Magnetization curves of an Ising model on the compressed body-centred tetragonal lattice, with J₁, J₂, J₄ and J₅

The infinite compressed body-centred tetragonal lattice consists of the integer points (x, y, z) with all three coordinates even or all odd, with metric R² = 2x² + 2y² + z². Each site has a spin σ = ±1, and H = Σ J σᵢσⱼ, counting each pair once, with couplings labelled by symmetry class.

class | R² | example | pairs per site
1 | 4 | (0,0,0) to (0,0,2) | 1
2 | 5 | (0,0,0) to (1,1,1) | 4
4 | 12 | (0,0,0) to (2,0,2) | 4
5 | 13 | (0,0,0) to (1,1,3) | 4

Bound the least energy per site E₀ at each magnetization M from 0 to 1, for (J₁, J₂, J₄, J₅) = (3, 2, 2, −2), (10, 8, 6, 5), (6, 4, 2, 1), (5, 4, −1, 2) and (−12, 8, 11, 12).

With spatial averages M = ⟨σ⟩ and C = ⟨σᵢσⱼ⟩, the energy per site is E = J₁C₁ + 4J₂C₂ + 4J₄C₄ + 4J₅C₅. An inequality that holds in every state of a small cluster can be averaged over all the cluster's symmetry images. That makes it a linear constraint on these moments in any configuration, periodic or not. Below, a, b, c, … are the values on a cluster's sites, in order, and brackets give the classes of their pairs. Coexisting domains of two structures attain the chord between their points (M, E). Kanamori's method proves a chord to be E₀ by writing E minus the chord as a sum of nonnegative terms.

For (3, 2, 2, −2), E = 3C₁ + 8C₂ + 8C₄ − 8C₅. A search of periodic cells suggests these structures, with moments (M, C₁, C₂, C₄, C₅):
I: σ = +1 only where z ≡ 0 mod 3 (3-site cell); (−1/3, −1/3, −1/3, −1/3, 1); E = −43/3
II: σ = −1 only where z ≡ 0 mod 3 (3-site cell); (1/3, −1/3, −1/3, −1/3, 1); E = −43/3
III: σ = +1 everywhere; (1, 1, 1, 1, 1); E = 11

On the triangle a (0,0,−2), b (2,0,0), c (1,1,1) [bc in class 2; ab in 4; ac in 5], ⟨(a+b−c)²⟩ = 3 − 2C₂ + 2C₄ − 2C₅ ≥ 1, as the sum is odd, so L₁ = 1 − C₂ + C₄ − C₅ ≥ 0.
On the triangle a (0,0,0), b (1,1,1), c (2,0,2) [ab, bc in 2; ac in 4], (a+b+c)² ≥ 1 gives L₂ = 1 + 2C₂ + C₄ ≥ 0.
On (0,0,0), (1,1,1), (0,0,2) [ac in 1; ab, bc in 2], (a+b+c)² ≥ 1 gives L₃ = 1 + C₁ + 2C₂ ≥ 0.
Chord I–II is exact, as E + 43/3 = (14/3)L₁ + (10/3)L₂ + 3L₃ + (10/3)(1 − C₅) ≥ 0.
On (0,0,0), (1,1,1) [in class 2], L₄ = ⟨(1−a)(1−b)⟩ = 1 − 2M + C₂ ≥ 0.
On (0,0,0), (0,0,2) [in class 1], L₅ = ⟨(1−a)(1−b)⟩ = 1 − 2M + C₁ ≥ 0.
Chord II–III is exact, as E − (38M − 27) = 8L₁ + 16L₄ + 3L₅ ≥ 0.

So in a field, with energy E − hM, M = 1/3 for 0 < h < 38 and M = 1 for h > 38. A linear program at fixed M also bounds E₀, starting from the range that the one-site moment leaves each term alone (Fréchet's inequalities). At the M of II these already give E₀ ≥ −43/3, which it attains. The L add nothing there.

For (10, 8, 6, 5), E = 10C₁ + 32C₂ + 24C₄ + 20C₅. The candidates are:
IV: σ = −1 only where z ≡ 0, 1 mod 4 (4-site cell); (0, −1, 0, −1, 0); E = −34
V: σ = −1 only where z ≡ 0, 1 mod 5 (5-site cell); (1/5, −3/5, 1/5, −3/5, −3/5); E = −26
VI: σ = −1 only where z ≡ 0 mod 4 (4-site cell); (1/2, 0, 0, 0, 0); E = 0
III: M = 1, E = 86

On the sites of L₁, (a+b+c)² ≥ 1 gives L₆ = 1 + C₂ + C₄ + C₅ ≥ 0.
On (0,0,−2), (0,0,0), (1,1,1) [ab in 1; bc in 2; ac in 5], (a+b+c)² ≥ 1 gives L₇ = 1 + C₁ + C₂ + C₅ ≥ 0.
On the tetrahedron a (1,−1,−1), b (0,0,0), c (1,1,1), d (2,0,2) [ab, bc, cd in 2; ac, bd in 4; ad in 5], ⟨(a+b+c+d−1)²⟩ = 5 − 8M + 6C₂ + 4C₄ + 2C₅ ≥ 1, so L₈ = 2 − 4M + 3C₂ + 2C₄ + C₅ ≥ 0.
Chord IV–V is exact, as E − (40M − 34) = 8L₅ + 12L₆ + 2L₇ + 6L₈ ≥ 0.
On (0,0,0), (1,1,3) [in class 5], L₉ = ⟨(1−a)(1−b)⟩ = 1 − 2M + C₅ ≥ 0.
On (0,0,0), (2,0,2) [in class 4], L₁₀ = ⟨(1−a)(1−b)⟩ = 1 − 2M + C₄ ≥ 0.
Chord V–VI is exact, as E − ((260/3)M − 130/3) = 10L₅ + (32/3)L₈ + (28/3)L₉ + (8/3)L₁₀ ≥ 0.
Chord VI–III is exact, as E − (172M − 86) = 32L₄ + 10L₅ + 20L₉ + 24L₁₀ ≥ 0.
So M = 0 for 0 < h < 40, M = 1/5 for 40 < h < 260/3, M = 1/2 for 260/3 < h < 172 and M = 1 for h > 172. At M = 0 the linear program's bound, with Fréchet's inequalities always kept, drops from −34 to −110/3 without L₆. No other single L matters there.

For (6, 4, 2, 1), E = 6C₁ + 16C₂ + 8C₄ + 4C₅. The candidates are:
IV: M = 0, E = −14
II: M = 1/3, E = −6
VI: M = 1/2, E = 0
III: M = 1, E = 34

Chord IV–II is exact, as E − (24M − 14) = 2L₃ + 4L₅ + 4L₈ ≥ 0.
Chord II–VI is exact, as E − (36M − 18) = 4L₄ + 6L₅ + 4L₈ ≥ 0.
Chord VI–III is exact, as E − (68M − 34) = 16L₄ + 6L₅ + 4L₉ + 8L₁₀ ≥ 0.
So M = 0 for 0 < h < 24, M = 1/3 for 24 < h < 36, M = 1/2 for 36 < h < 68 and M = 1 for h > 68.

For (5, 4, −1, 2), E = 5C₁ + 16C₂ − 4C₄ + 8C₅. The candidates are:
VII: σ = −1 only where x ≡ 0 mod 2 (2-site cell); (0, 1, −1, 1, −1); E = −23
VIII: σ = −1 only where x + y + z ≡ 0 mod 4 (4-site cell); (1/2, 0, 0, 1, 0); E = −4
III: M = 1, E = 25

On the parallelogram a (1,1,−1), b (0,0,0), c (1,1,1), d (0,0,2) [ac, bd in 1; ab, bc, cd in 2; ad in 5], ⟨(a+b+c+d−1)²⟩ = 5 − 8M + 4C₁ + 6C₂ + 2C₅ ≥ 1, so L₁₁ = 2 − 4M + 2C₁ + 3C₂ + C₅ ≥ 0.
Chord VII–VIII is exact, as E − (38M − 23) = (17/2)L₄ + (11/2)L₉ + (5/2)L₁₁ + 4(1 − C₄) ≥ 0.
Chord VIII–III is exact, as E − (58M − 33) = 16L₄ + 5L₅ + 8L₉ + 4(1 − C₄) ≥ 0.
So M = 0 for 0 < h < 38, M = 1/2 for 38 < h < 58 and M = 1 for h > 58.

For (−12, 8, 11, 12), E = −12C₁ + 32C₂ + 44C₄ + 48C₅. The candidates are:
IX: σ = −1 only where x − y ≡ 0 mod 4 (2-site cell); (0, 1, 0, −1, 0); E = −56
V: M = 1/5, E = −208/5
X: σ = −1 only at (0,0,0), with periods (0,0,2), (2,2,0), (2,−2,0) (4-site cell); (1/2, 1, 0, 0, 0); E = −12
III: M = 1, E = 112

On a (0,0,−2), b (2,0,−2), c (0,0,0), d (2,0,0), e (1,−1,1), f (1,1,1), g (1,−1,3), k (1,1,3), add these lines, whose means follow the arrows:
  −4(a + b + c + d + e + f + g + k) → −32M
  −2(ac + bd + eg + fk) → −8C₁
  2(ce + cf + de + df) → 8C₂
  4(ad + bc + ek + fg) → 16C₄
  3(ae + af + be + bf + cg + ck + dg + dk) → 24C₅
Over 2⁸ states the least sum is −24, so L₁₂ = 3 − 4M − C₁ + C₂ + 2C₄ + 3C₅ ≥ 0.
Chord IX–V is exact, as E − (72M − 56) = 8L₆ + 4L₈ + 4L₁₀ + 12L₁₂ ≥ 0.
Chord V–X is exact, as E − ((296/3)M − 184/3) = (20/3)L₈ + (16/3)L₉ + (20/3)L₁₀ + 12L₁₂ ≥ 0.
Chord X–III is exact, as E − (248M − 136) = 32L₄ + 48L₉ + 44L₁₀ + 12(1 − C₁) ≥ 0.
So M = 0 for 0 < h < 72, M = 1/5 for 72 < h < 296/3, M = 1/2 for 296/3 < h < 248 and M = 1 for h > 248. At M = 0 the linear program's bound drops from −56 to −296/5 without L₆ and −72 without L₁₂. No other single L matters there.

The searches whose results were kept took 0.3 s, with candidate clusters and inequalities already listed.